Diffusion coefficient of an exclusion process with longer or concerted jumps

Each site of an infinite chain is empty (0) or holds a particle (1). Strings of adjacent sites change at these rates:
0100 ⇌ 0010: 4 both ways
0101 ⇌ 0011: 1 both ways
1100 ⇌ 1010: 1 both ways
1101 ⇌ 1011: 4 both ways
1100 ⇌ 0011: 1/2 both ways
In equilibrium the sites are independent, and 0, 1 have probabilities 2/3, 1/3. Particles are conserved, so there is no gap: if nothing else is conserved, hydrodynamics predicts that a wave of small wave number k relaxes at the rate Dk². Bound the Green–Kubo coefficient D.

Bounds are rounded outwards (lower ones down, upper ones up). Percentages come from the printed bounds, and the one after “at least” is rounded down.

The density is 1/3, and the particle number's variance per site is χ = 2/9. By the Varadhan–Spohn formula, Dχ is the infimum of ΣPc(d + δG)². The sum is over the forward moves, of probability P, rate c and particle displacement d, and δG is the change in any weighted count G of local patterns. G = 0 gives Dχ ≤ (8/81)(4) + (4/81) + (4/81) + (2/81)(4) + (4/81)(1/2)(16) = 80/81, so D ≤ 40/9.

Upper bounds. Let N count a pattern, with * for any site. Scaling one count optimally removes b²/A, where b = ΣPc·d·δG and A = ΣPc·δG². For G = N(1*11) − N(11*1), the flux Pc splits by (d, δG) as (1, −1): 320/6561, (1, 0): 848/2187, (1, 1): 32/243, (1, 2): 160/6561, (4, −2): 8/6561, (4, −1): 56/6561, (4, 0): 98/6561. The distinct gains from a pattern of up to 4 sites that contains no 0, alone or less its mirror image:
G | b | A | D ≤
N(1*11) | 32/729 | 964/6561 | 4.386
N(1*11) − N(11*1) | 64/729 | 1912/6561 | 4.326

Lower bounds. Take other reversible rates a, of either sign, on the same moves, such that forward minus backward rates in a window equal h(window less its last site) − h(window less its first). Then ΣPa·δG = 0 for every G, and Cauchy–Schwarz gives Dχ ≥ (ΣPad)²/Σ(Pa²/c).
With each rule padded to 4 sites, take a = 8 for 0100→0010, 3 for 0101→0011, 3 for 1100→1010, 3 for 1101→1011, 5 for 1100→0011. Then h = 8[*1*] + 5[1*1] − 5[111], where brackets test a pattern. So Dχ ≥ (58/27)²/(809/162), and D ≥ 4.158.
With each rule padded to 6 sites, take a = 9 for 001000→000100, 8 for 001001→000101, 8 for 101000→100100, 7 for 101001→100101, 3 for 001010→000110, 4 for 001011→000111, 2 for 101010→100110, 3 for 101011→100111, 3 for 011000→010100, 2 for 011001→010101, 4 for 111000→110100, 3 for 111001→110101, 4 for 011010→010110, 5 for 011011→010111, 5 for 111010→110110, 6 for 111011→110111, 5 for 011000→000110, 5 for 011001→000111, 5 for 111000→100110, 5 for 111001→100111. Then h = 9[**1**] − [**1*1] − [**11*] + 2[**111] + [*1**1] + 5[*1*1*] − 2[*1*11] − [*11**] − 3[*111*] + [1**1*] − [1*1**] − 2[11*1*] + 2[111**]. So Dχ ≥ (20/9)²/(3838/729), and D ≥ 4.220.

Optimizing over all patterns, or all such rates, within a window:
sites | independent choices of a | D ≥ | D ≤ | seconds
2 | – | – | 4.445 | <0.01
3 | – | – | 4.445 | <0.01
4 | 3 | 4.159 | 4.326 | <0.01
5 | – | – | 4.311 | 0.02
6 | 6 | 4.222 | 4.302 | 0.2
7 | – | – | 4.299 | 0.3
8 | 16 | 4.268 | 4.297 | 1
10 | 54 | 4.284 | – | 1

So 4.284 ≤ D ≤ 4.297, a width of 0.30% of the upper bound. The uncorrelated estimate G = 0 is too high by at least 3.4%. With the same rates at other densities (a on 8 sites, G on 7):
density | bound from G = 0 | D ≥ | D ≤
1/19 | 4.100 | 4.092 | 4.094
1/7 | 4.245 | 4.197 | 4.204
3/5 | 4.480 | 4.270 | 4.308
9/11 | 4.298 | 4.225 | 4.236